Blume–Emery–Griffiths model on the Kekulé-distorted honeycomb lattice, with J₁, J₂, K₁ and D

The infinite Kekulé-distorted honeycomb lattice has sites (0,−2), (2,−2), (−2,0), (2,0), (−2,2), (0,2), repeated with periods (7,0) and (0,7), with metric R² = x² + xy + y². Each site has a spin S = 0 or ±1, and H = Σ J SᵢSⱼ + Σ K Sᵢ²Sⱼ² + Σ D Sᵢ², counting each pair once, with couplings labelled by symmetry class.

class | R² | example | pairs per site
1 | 4 | (2,0) to (0,2) | 1
2 | 9 | (2,0) to (5,0) | 1/2

Bound the ground-state energy per site, E₀, for (J₁, J₂, K₁, D) = (20, −13, 6, 15), (3, −3, 1, 2) and (−6, 3, −2, 1).

With spatial averages Q = ⟨S²⟩, C = ⟨SᵢSⱼ⟩ and X = ⟨Sᵢ²Sⱼ²⟩, the energy per site is E = J₁C₁ + (1/2)J₂C₂ + K₁X₁ + DQ. An inequality that holds in every state of a small cluster can be averaged over all the cluster's symmetry images. That makes it a linear constraint on these moments in any configuration, periodic or not. Below, a, b, c, … are the values on a cluster's sites, in order, and brackets give the classes of their pairs. Each step adds a constraint that the last optimum violates, and minimizes E again. The steps were picked from a wider search, with the final certificate known.

For (20, −13, 6, 15), E = 15Q + 20C₁ − (13/2)C₂ + 6X₁. Term by term, E ≥ −53/2 at the moments (Q, C₁, C₂, X₁) = (0, −1, 1, 0).
On the pair a (2,0), b (5,0) [in class 2], the integer N = a−b has ⟨N⟩ = 0 and ⟨N²⟩ = 2Q − 2C₂, so N(N−1) ≥ 0 gives L₁ = Q − C₂ ≥ 0. It was −1 at the last optimum; now linear programming gives E ≥ −20 at (0, −1, 0, 0).
On (2,0), (0,2) [in class 1], ab + a²b² ≥ 0 in all 3² states, so L₂ = C₁ + X₁ ≥ 0. It was −1; now E ≥ −14 at (0, −1, 0, 1).
On the sites of L₂, a² + b² − 2a²b² ≥ 0 in all 3² states, so L₃ = Q − X₁ ≥ 0. It was −1; now E ≥ −11/2 at (1, −1, 1, 1).
On the 5-site cluster a (2,0), b (5,0), c (0,2), d (5,2), e (0,5), add these lines, whose means follow the arrows:
  2(a² + c²) + b² + d² → 6Q
  2ac + bd → 3C₁
  −ab − 2ce → −3C₂
  −b²d² − 2a²c² → −3X₁
  de − ae → 0, in a further class 5, with R² = 19
Over 3⁵ states the least sum is −1, so L₄ = 1 + 6Q + 3C₁ − 3C₂ − 3X₁ ≥ 0. It was −2; now E ≥ −11/6 at (1/3, −1/3, 1/3, 1/3).
On the sites of L₄, add:
  3c² + 2a² + b² + d² + e² → 8Q
  2ac + bd → 3C₁
  −ab − 3ce → −4C₂
  −b²d² − 2a²c² → −3X₁
  de − ae → 0, in class 5
Over 3⁵ states the least sum is 0, so L₅ = 8Q + 3C₁ − 4C₂ − 3X₁ ≥ 0. It was −2/3; now E ≥ −3/2 at (2/3, −2/3, 1/3, 2/3).
The certificate is E + 3/2 = 14L₂ + 2L₃ + (3/2)L₄ + (1/2)L₅, in which no term is negative. From above, a search of periodic cells suggests S = −1 where x − y ≡ 2, 5, 11, 17 mod 21; S = +1 for 3, 4, 9, 19; otherwise S = 0 (18-site cell). Per cell SᵢSⱼ sums to −12 over 18 and 3 over 9 pairs, which matches the optimum, so E₀ = −3/2.
Relative to the ordering energy (a uniformly random configuration’s energy minus this one’s), 38/3 + 3/2 = 85/6, the gap went 176%, 131%, 88%, 28%, 2.4%, 0, and dropping one constraint reopens it to 96% (L₂), 9.4% (L₃), 5.3% (L₄) or 2.4% (L₅). As C₁ = −2/3 + (1/2)L₂ + (2/3)L₄ − (1/2)L₅, any configuration within ε of E₀ has −2/3 − ε ≤ C₁ ≤ −2/3 + (4/9)ε.

For (3, −3, 1, 2), E = 2Q + 3C₁ − (3/2)C₂ + X₁. With L₁ to L₅, E ≥ −5/6 at (1, −2/3, 1, 2/3).
On the sites of L₂, −a² − b² + a²b² ≥ −1 in all 3² states, so L₆ = 1 − 2Q + X₁ ≥ 0. It was −1/3; now E ≥ −2/3 at (5/6, −2/3, 2/3, 2/3).
The certificate is E + 2/3 = (7/4)L₂ + (1/6)L₄ + (1/4)L₅ + (1/2)L₆. Take S = 0 where 2x + y ≡ 3, 4 mod 14; S = −1 for 9, 12; otherwise S = +1 (12-site cell). Per cell SᵢSⱼ sums to −8 over 12 and 4 over 6 pairs, which matches the optimum, so E₀ = −2/3.
Relative to the ordering energy, 16/9 + 2/3 = 22/9, the gap went 6.8%, 0, and dropping one constraint reopens it to 70% (L₂), 3.4% (L₄), 2.3% (L₅) or 6.8% (L₆). For general couplings the multipliers are (2J₁ + J₂ + 2K₁ + D)/4 on L₂, (4J₁ + J₂ − 4K₁ − 2D)/6 on L₄, (2K₁ + D − 2J₁ − J₂)/4 on L₅ and (−J₂ − D)/2 on L₆. Varying D alone, the proof holds for 1 ≤ D ≤ 5/2. Below 1 the structure is beaten by S = −1 where 2x + y ≡ 2, 5, 10, 11 mod 14; otherwise S = +1 (12-site cell), with moments (1, −1, 1/3, 1).

For (−6, 3, −2, 1), E = Q − 6C₁ + (3/2)C₂ − 2X₁. With L₁ to L₆, E ≥ −17/2 at (1, 1, −1, 1).
On the sites of L₄, add:
  2(a² + c²) + b² + d² → 6Q
  −bd − 2ac → −3C₁
  2ce + ab → 3C₂
  −b²d² − 2a²c² → −3X₁
  de − ae → 0, in class 5
Over 3⁵ states the least sum is −1, so L₇ = 1 + 6Q − 3C₁ + 3C₂ − 3X₁ ≥ 0. It was −2; now E ≥ −15/2 at (1, 1, −1/3, 1).
The certificate is E + 15/2 = (1/2)L₇ + 2(1 − Q) + (9/2)(1 − C₁) + (1/2)(1 − X₁). Take S = −1 where y ≡ 0 mod 2; otherwise S = +1 (12-site cell). Per cell SᵢSⱼ sums to 12 over 12 and −2 over 6 pairs, which matches the optimum, so E₀ = −15/2.
Relative to the ordering energy, −2/9 + 15/2 = 131/18, the gap went 14%, 0, and dropping one constraint reopens it to 14% (L₇). The simpler choice of S = +1 everywhere has moments (1, 1, 1, 1), so the certificate's nonzero term is L₇ = 4, and it lies (1/2)·4 = 2 above the lower bound.

The searches whose results were kept took 0.4 s.